Bounds on the spin states of a dimer of face-sharing t₂g ions with five electrons

The cluster has six orbitals and five electrons, with model parameters in eV:
- ion A: orbitals a, e and e′ at ε = 0; U = 2, J = 0.3
- ion B: orbitals a, e and e′ at ε = −2; U = 2, J = 0.3
Each atom has Σ εᵢnᵢ + U Σ nᵢ↑nᵢ↓, plus Kanamori's (U − 5J/2)nᵢnⱼ − 2J Sᵢ·Sⱼ + J(c†ᵢ↑c†ᵢ↓cⱼ↓cⱼ↑ + h.c.) for each pair of its orbitals. The hopping −t Σσ (c†ᵢσ cⱼσ + h.c.) has t = 1 for A(a)–B(a); t = −0.25 for A(e)–B(e) and A(e′)–B(e′).

E(S) is this finite model's lowest energy with total spin S, measured from −1.6 eV, the rounded minimum without hopping. Which spin is lowest, and how much of the Hilbert space does a proof need?

Bounds are rounded outwards (lower ones down, upper ones up, after a tiny safety margin that can shift even round values). Unless stated otherwise, differences and percentages come from the printed numbers.

Write n(s) for an atom with n electrons and spin s. The atomic multiplets used below are
- A: 1(1/2) at 0; 2(1) at 1.1; 2(0) at 1.7 and 2.6; 3(3/2) at 3.3; 3(1/2) at 4.2 and 4.8
- B: 2(1) at −2.9; 2(0) at −2.3; 3(3/2) at −2.7; 3(1/2) at −1.8 and −1.2; 4(1) at 0.1; 4(0) at 0.7

Sort the states of spin S into classes by the multiplet on each atom. If a state's parts have lengths xₖ, then ⟨H⟩ ≥ Σ fₖxₖ² − 2Σ τₖₗxₖxₗ, where fₖ is class k's atomic energy and τₖₗ, for l < k, is the norm of the hopping between two classes. So this comparison matrix's lowest eigenvalue bounds E(S) from below. H also conserves the parity of the electron count in each of {A(a), B(a)}, {A(e), B(e)} and {A(e′), B(e′)}, so each parity sector can have its own matrix, and E(S) is at least the least of their bounds. Numerically a lowest state lies in (even, odd, even) for S = 1/2 and 3/2 and (odd, even, even) for S = 5/2. There the matrix has 22 classes for S = 1/2, 10 classes for S = 3/2 and two classes for S = 5/2, of which the table lists the main ones.

class | A B | f | τ to earlier rows, S = 1/2 | τ to earlier rows, S = 3/2 | τ to earlier rows, S = 5/2 | x² at the bound, S = 1/2 | true weight
1 | 2(1) 3(3/2) | 0 | – | – | – | 0.201 | 0.599
2 | 2(0) 3(3/2) | 0.6 | no such state | – | no such state | – | –
3 | 2(1) 3(1/2) | 0.9 | – | – | no such state | 0.146 | 0.032
4 | 2(0) 3(1/2) | 1.5 | – | no such state | no such state | 0.092 | 0.057
5 | 2(1) 3(1/2) | 1.5 | – | – | no such state | 0.054 | 0.004
6 | 1(1/2) 4(1) | 1.7 | 1.19 to 1, 0.421 to 3, 0.824 to 4, 0.0884 to 5 | 0.941 to 1, 0.729 to 2, 0.842 to 3, 0.177 to 5 | no such state | 0.146 | 0.195
7 | 3(3/2) 2(1) | 2 | 0.0833 to 1, 0.874 to 3, 0.842 to 5 | 0.167 to 1, 0.691 to 3, 0.665 to 5 | 1.00 to 1 | 0.028 | 0.006
8 | 2(0) 3(1/2) | 2.1 | 0.729 to 6 | no such state | no such state | 0.058 | 0.005
9 | 1(1/2) 4(0) | 2.3 | 1.26 to 3, 0.729 to 4, 0.729 to 5, 0.473 to 8 | no such state | no such state | 0.072 | 0.007
10 | 2(0) 3(1/2) | 2.4 | 0.515 to 6, 0.331 to 9 | no such state | no such state | 0.013 | 0.00007
11 | 3(1/2) 2(1) | 2.9 | 0.874 to 1, 0.335 to 3, 0.893 to 4, 0.298 to 5, 0.893 to 8 | 0.691 to 1, 0.573 to 2, 0.669 to 3, 0.595 to 5 | no such state | 0.061 | 0.050
12 | 3(1/2) 2(0) | 3.5 | 0.893 to 3, 0.625 to 4, 0.583 to 5, 0.515 to 8 | no such state | no such state | 0.028 | 0.003
13 | 3(1/2) 2(1) | 3.5 | 0.842 to 1, 0.298 to 3, 0.583 to 4, 0.0625 to 5, 0.516 to 8, 0.729 to 10 | 0.665 to 1, 0.515 to 2, 0.595 to 3, 0.125 to 5 | no such state | 0.038 | 0.033
14 | 3(1/2) 2(0) | 4.1 | 0.893 to 3, 0.515 to 4, 0.516 to 5, 0.335 to 8, 0.468 to 10 | no such state | no such state | 0.022 | 0.0009
the rest | … | … | … | … | … | 0.041 | 0.008

With their entries unrounded, the whole matrices' lowest eigenvalues are at least −1.892, −1.133 and −0.415. Next, keep all states below a cut in f. Alone they give an upper bound. Keeping their coupling to the rest, whose own block is replaced by floors from its comparison matrix, gives a lower bound. For S = 1/2 the cuts keep 18, 114, 180 and 207 of 210 states. The last row is a verified diagonalization, and the others took 0.4 s in all.

method | E(1/2) | E(3/2) | E(5/2)
classes by charge alone | ≥ −1.762 | ≥ −1.412 | ≥ −0.415
classes by multiplet | ≥ −2.311 | ≥ −1.707 | ≥ −0.415
classes by multiplet and parity | ≥ −1.892 | ≥ −1.133 | ≥ −0.415
cut at 1 eV | [−1.892, 0.001] | [−1.133, 0.001] | [−0.415, 0.001]
cut at 3 eV | [−1.209, −0.930] | [−0.971, −0.818] | [−0.415, −0.414]
cut at 6 eV | [−1.132, −1.120] | [−0.971, −0.963] | [−0.415, −0.414]
cut at 10 eV | [−1.131, −1.130] | [−0.971, −0.970] | [−0.415, −0.414]
all states | [−1.1304, −1.1303] | [−0.9703, −0.9702] | [−0.4143, −0.4142]

For S = 1/2 the multiplet bound in the sector shown misses the last row's upper end by 0.7617 eV, or 67% of |E(1/2)|, which measures the gain from hopping. Making the true state's couplings between classes all negative accounts for 2% of the unrounded slack; that part is interference around loops of classes. Finer classes needn't help: for S = 1/2 and 3/2, splitting the charge classes by multiplet lowers the bound. The ground state is a doublet, and the quartet is 160.0 to 160.2 meV higher. Given its upper bound, the rows down to the cut at 3 eV already exclude the other spins shown. Successive intervals from S = 1/2 are in the ratio 1 : 3.47, where a Heisenberg coupling gives 1 : 5/3 and pure double exchange gives equal ones.

With every hopping scaled, the bound by multiplet and parity and a numerical eigenvector give these brackets.

factor | E(1/2) | E(3/2) | E(5/2) | width/|E(1/2)|
0.25 | [−0.0853, −0.0810] | [−0.0560, −0.0541] | [−0.03078, −0.03077] | 5.3%
0.5 | [−0.400, −0.317] | [−0.264, −0.238] | [−0.11804, −0.11803] | 26%
1.5 | [−3.761, −2.188] | [−2.238, −1.907] | [−0.80278, −0.80277] | 72%
2 | [−5.719, −3.363] | [−3.416, −2.910] | [−1.23607, −1.23606] | 70%